Hydrogen in a lens-shaped cavity and an electric field

Hard paraboloids keep an electron to r + z < 2 and r − z < 12, with H = −½∇² − 1/r − 0.05z, in atomic units. Enclose E, the lowest level with L_z = 1, in the 3D continuum.

Bounds are rounded outwards (lower ones down, upper ones up), as are the least and greatest ratios before they are added. Gaps come from the printed numbers.

The cavity runs from z = −6 to 1, so the free atom gives E ≥ −0.125 − 0.05.

With ξ = r + z, η = r − z and ψ = (x + iy) f(ξ)g(η), r(H − ε)ψ/ψ = α(ξ) + β(η) − 1, where
  αf = −ξf″ − 2f′ + (−0.0125ξ² − ½εξ)f,
  βg = −ηg″ − 2g′ + (0.0125η² − ½εη)g.
For positive f and g that vanish at the wall, min α + min β ≥ 1 proves E ≥ ε, and max α + max β ≤ 1 proves E ≤ ε, since (H − ε)ψ/ψ then has one sign (Barta). Put ξ = 2t in f and η = 12t in g, with derivatives in t from now on. When a quotient's numerator and denominator are expanded in t^j(1 − t)^(n − j), it is a weighted mean of the ratios of their coefficients.

At ε = 0.52:
  αf = −½t f″ − f′ − (0.52t + 0.05t²)f, and a finite α needs f″(1) = −2f′(1),
  f = (1 − t)(9 − 6t + t²) = 9 − 15t + 7t² − t³,
  α = (15 − 10.68t + 2.67t² − 0.22t³ − 0.05t⁴)/(9 − 6t + t²),
  with ratios 15/9 ≈ 1.6667, 49.32/30 ≈ 1.6440, 60.63/37 ≈ 1.6386, 33.08/20 ≈ 1.6540, 6.72/4 ≈ 1.6800.
  75βg = −6.25t g″ − 12.5g′ − (234t − 135t²)g, and a finite β needs g″(1) = −2g′(1),
  g = (1 − t)(2 + 9t + 6t² − 21t³ + 5t⁴ + 7t⁵ − 3t⁶) = 2 + 7t − 3t² − 27t³ + 26t⁴ + 2t⁵ − 10t⁶ + 3t⁷,
  β = (−87.5 − 443t + 214t² − 1389t³ + 4149t⁴ − 2955t⁵ − 963t⁶ + 1647t⁷ − 405t⁸)/[75(2 + 9t + 6t² − 21t³ + 5t⁴ + 7t⁵ − 3t⁶)],
  with ratios −87.5/150 ≈ −0.5833, −1143/1875 ≈ −0.6096, −5337/9375 ≈ −0.5693, −14308/23700 ≈ −0.6037, −21216/33375 ≈ −0.6357, −16374/27300 ≈ −0.5998, −7367/12975 ≈ −0.5678, −2010/3375 ≈ −0.5956, −232.5/375 ≈ −0.6200.
Since 1.638 − 0.636 > 1, E ≥ 0.52.

At ε = 0.56:
  αf = −½t f″ − f′ − (0.56t + 0.05t²)f,
  f = (1 − t)(42 − 26t + 2t² + t³) = 42 − 68t + 28t² − t³ − t⁴,
  α = (68 − 39.52t + 2.46t² + 0.18t³ − 0.66t⁴ − 0.05t⁵)/(42 − 26t + 2t² + t³),
  with ratios 68/42 ≈ 1.6190, 300.48/184 ≈ 1.6330, 524.38/318 ≈ 1.6490, 450.44/271 ≈ 1.6621, 189/114 ≈ 1.6579, 30.41/19 ≈ 1.6005.
  3βg = −0.25t g″ − 0.5g′ − (10.08t − 5.4t²)g,
  g = (1 − t)(1 + 5t + 4t² − 9t³ − 4t⁴ + 9t⁵ − 3t⁶) = 1 + 4t − t² − 13t³ + 5t⁴ + 13t⁵ − 12t⁶ + 3t⁷,
  β = (−2 − 10.58t − 6.5t² + 0.18t³ + 28.32t⁴ + 33.72t⁵ − 112.32t⁶ + 78.84t⁷ − 16.2t⁸)/[3(1 + 5t + 4t² − 9t³ − 4t⁴ + 9t⁵ − 3t⁶)],
  with ratios −2/3 ≈ −0.6667, −26.58/39 ≈ −0.6815, −136.56/201 ≈ −0.6794, −373/528 ≈ −0.7064, −578.58/768 ≈ −0.7534, −463.5/642 ≈ −0.7220, −215.12/309 ≈ −0.6962, −59.52/81 ≈ −0.7348, −6.54/9 ≈ −0.7267.
Since 1.663 − 0.666 < 1, E ≤ 0.56.

Polynomials fitted to flatten α and β do better, and are checked exactly. Numerical solutions guide the fits and each ε. The ranges are taken at ε ≈ E, and gaps are relative to the rise 0.661 above the free level. Degree 2 gave no enclosure.
degree | range of α | range of β | lower | upper | relative gap | seconds
3 | 0.030 | 0.57 | 0.51 | 0.71 | 0.30 | 0.1
4 | 0.0058 | 0.29 | 0.49 | 0.63 | 0.21 | 0.2
6 | 1.1e-5 | 0.023 | 0.5327 | 0.5411 | 0.013 | 0.2
8 | 1.4e-8 | 6.5e-4 | 0.53626 | 0.53648 | 3.3e-4 | 0.2
11 | 5.2e-13 | 6.8e-6 | 0.5363668 | 0.5363691 | 3.5e-6 | 0.2
15 | 3.7e-15 | 1.3e-9 | 0.53636792588 | 0.53636792631 | 6.5e-10 | 0.2
α and β approach the separation constants 1.647 and −0.647 (uncertified).

Varying the coefficient of z:
coefficient of z | lower | upper
0.05 | 0.22626 | 0.22627
0 | 0.38708 | 0.38709
−0.05 | 0.53636 | 0.53637
−0.1 | 0.67277 | 0.67278
E is concave in that coefficient, so at −0.05 the chords give −2.99 ≤ ⟨z⟩ ≤ −2.72.